Delsarte–Yudin and Cohn–Woo three-point bounds for 21 axes on ℝP⁶ with the frame potential (1 − r²)⁴

N = 21 undirected axes in ℝ⁷ act as classical particles. Two at an angle θ have the distance r = sin θ. The energy E sums (1 − r²)⁴ over all 210 pairs, and E₀ is its minimum.

Bounds are rounded outwards (lower ones down, upper ones up) after allowing for numerical error, which can move even a round value. The percentages that pairs and triples leave or close come from the printed bounds.

With t = cos²θ, a pair has f(t) = t⁴. The zonal polynomials of ℝP⁶ are P₁ = (7t − 1)/6, P₂ = (33t² − 18t + 1)/16, P₃ = (143t³ − 143t² + 33t − 1)/32, P₄ = (4199t⁴ − 6188t³ + 2730t² − 364t + 7)/384, … By the addition theorem, each structure factor S_k = 1 + (2/21) Σ_pairs P_k(t) is a sum of squares. For h = Σ c_k P_k,
E = 220.5 c₀ − 10.5 h(1) + Σ_pairs (f − h) + 10.5 Σ_(k≥1) c_k S_k,
so E₀ ≥ 220.5 c₀ − 10.5 h(1) if h ≤ f and c₁, c₂, … ≥ 0.

Where should h touch f? The uniform moments are ⟨t^j⟩ = 1/7, 1/21, … If S₁ to S_m vanished, a particle's 20 partners would have Σ t^j = 21⟨t^j⟩ − 1 = 2, 0, … up to j = m. Rule m, the Gauss or Radau quadrature for these sums, puts w partners at each root t of a polynomial. As f's derivatives are nonnegative, its Hermite interpolant there is an h ≤ f. Each has c_k ≥ 0, and proves E₀ ≥ 10.5 Σ w f. The last column is the rule's own 1 + Σ w P_(m+1)(t), which no real configuration can make negative. All entries are calculated from the unrounded t and w.
m | polynomial | t (w) | f(t) | lower bound | S_(m+1)
1 | 10t − 1 | 1/10 (20) | 0.0001000 | 0.02099 | 0.41
At m = 2, the rule has a root outside (0, 1). Rule 1 has S₃ = 1.6, S₄ = 0.59, S₅ = 1.2, S₆ = 0.98, S₇ = 0.93, and nothing negative up to k = 12, so by duality those degrees add nothing.

The tangent at t = 0.1 is, to 7 decimals,
h = 0.0001 + 0.004(t − 0.1)
= −0.0003 + 0.004t
= 0.0002714 + 0.0034286 P₁.
Here f − h = (t − 0.1)² f⁽²⁾(ξ)/2 ≥ 0, h(1) = 0.0037 and E₀ ≥ 0.0209.

Rule 1 needs equiangular axes with Σ_z (x·z)(z·y) = 3 x·y. Among the 19 triangles on a pair, positive minus negative products of cosines would number 1/√t = 3.1623, so 11.081 would be positive, which isn't an integer. About one particle, each of its partners would see others at azimuthal cosines 0.24 (×11.081), −0.462 (×7.919), so (from the unrounded values) their structure factors on S⁵ would start 0, 0, 0.59, 0.34, 1.83, 1.57.

For three distinct particles x, y, z let u = x·y, v = x·z, p = y·z − uv and q = (1 − u²)(1 − v²). The zonal polynomials of the azimuths about x become Q₀ = 1, Q₁ = p, Q₂ = (6p² − q)/5, Q₃ = (8p³ − 3pq)/5, Q₄ = (80p⁴ − 48p²q + 3q²)/35, Q₅ = (24p⁵ − 20p³q + 3pq²)/7, … Averaged over triples, for i, j of the parity of k, M_k[i, j] = 19⟨u^i v^j Q_k⟩ + ⟨u^(i+j) (1 − u²)^k⟩ is positive semidefinite, by the same addition theorem, and the Gram determinant requires q ≥ p². A semidefinite program adds this up to total degree D, and interval arithmetic verifies its bound.
D | moments | nearest shells t (w) with w > 0.06, uncertified | lower bound | seconds
8 | 14 | 0.1 (20) | no gain | 0.2
12 | 33 | 0.1 (20) | no gain | 0.3
16 | 63 | 0.1 (20) | no gain | 1.4
20 | 107 | 0.1 (20) | no gain | 6.2

The best of 1000 numerical descents has, numerically, 3 kinds of site (10 + 10 + 1). Its pairs lie at t = 0.060 (×10), 0.064 (×10), 0.087 (×20), 0.096 (×15), 0.101 (×60), 0.112 (×40), 0.119 (×30), 0.123 (×20), 0.126 (×5), where f = 1.299×10⁻⁵, 1.730×10⁻⁵, 5.771×10⁻⁵, 8.666×10⁻⁵, 0.0001053, 0.0001560, 0.0001993, 0.0002259, 0.0002501 (at the unrounded t). Its verified energy gives 0.02099 ≤ E₀ ≤ 0.02707. Pairs alone leave 22% of the upper bound. Triples close 0% of that at D = 8, 0% at D = 12, 0% at D = 16 and 0% at D = 20, leaving 22%.